Temple and Schur bounds for Cu₄ as a butterfly

All 4 sites are Cu²⁺ (s = 1/2). H = Σ J Sᵢ·Sⱼ over 5 bonds (model values, cm⁻¹):
J = 70 on 1–4
J = 60 on 1–3, 2–3
J = 50 on 1–2
J = 40 on 2–4
Bound E(S), the lowest energy of total spin S, and find the ground state's spin.

Bounds are rounded outwards (lower ones down, upper ones up), and the squared elements w and the terms of Schur's sum are rounded up. Errors and differences come from the printed numbers.

With S(…) summing spins, H is H₀ = 60 S₁·S(3,4) + 50 S(1,3,4)·S₂ plus V = 10 S₁·S₄ + 10 S₂·S₃ − 10 S₂·S₄. If S(3,4) and S(1,3,4) have spins a and b, H₀ has Kambe's levels ε = −30 a(a+1) + 5 b(b+1) + 25 S(S+1) − 41.25. Piece by piece,
  10 S₁·S₄ ≥ −10×(1/2)×(1/2 + 1) = −7.5
  10 S₂·S₃ ≥ −10×(1/2)×(1/2 + 1) = −7.5
  −10 S₂·S₄ ≥ −10×(1/2)×(1/2) = −2.5
So V ≥ −7.5 − 7.5 − 2.5 = −17.5.

By Weyl, a sector's nth level is at least its nth ε − 17.5; ρ is this bound for n = 2. Its first Kambe state has ⟨H⟩ = η ≥ E, where each bond of V adds J × projection factors × the dot product of the groups it joins. V's squared elements w to other states follow from 6j symbols, and only nonzero ones are listed. Temple gives E ≥ η − Σw/(ρ − η) if η < ρ. The Schur complement gives E ≥ L if L < ρ and Σ w/(ε − 17.5 − L) ≤ η − L.

S = 1, 3 multiplets: (a, b) = (1, 1/2) at ε = −47.5, (1, 3/2) at −32.5, (0, 1/2) at 12.5.
  η = −47.5 + 10×(1/2)×(−1) + 10×(2/3)×(1/4) − 10×(2/3)×(1/4) = −52.5, and ρ = −50.
  To (0, 1/2) at 12.5: w = (3×10 − 10 − 10)²×1/48 < 2.084
  Temple: E ≥ −52.5 − 2.084/2.5 ≥ −53.3336.
  Schur: L = −52.5439 works, as 2.084/47.5439 ≤ 0.04384 ≤ 0.0439.

S = 0, 2 multiplets: (a, b) = (1, 1/2) at ε = −97.5, (0, 1/2) at −37.5.
  η = −97.5 + 10×(1/2)×(−1) + 10×(2/3)×(−3/4) − 10×(2/3)×(−3/4) = −102.5, and ρ = −55.
  To (0, 1/2) at −37.5: w = (10 + 10 + 10)²×3/16 = 168.75
  Temple: E ≥ −102.5 − 168.75/47.5 ≥ −106.0527.
  Schur: L = −105.8206 works, as 168.75/50.8206 ≤ 3.32051 ≤ 3.3206.

Diagonalization certifies −52.53357 ≤ E(1) ≤ −52.53356. Errors from that upper end, relative to η − E ≈ −52.5 + 52.53356 = 0.03356, with Schur and Ritz keeping the lowest Kambe states exactly:
  Weyl: ≥ −65 (37147%)
  Temple: ≥ −53.3336 (2384%)
  1 state: ≥ −52.5439 (31%), ≤ −52.5 (100%)
  2 states: ≥ −52.5468 (39%), ≤ −52.5000 (100%)
Schur's bound holds at every size, but need not rise with it.
Second-order perturbation theory, −52.5 − 2.084/60 ≈ −52.5347, is too low by 3.4% of η − E.

For other spins Weyl gives E(2) ≥ 50 from (1, 3/2). So S = 0 is lowest, by between −52.53357 + 102.5 = 49.96643 and −52.53356 + 105.8206 = 53.28704 cm⁻¹.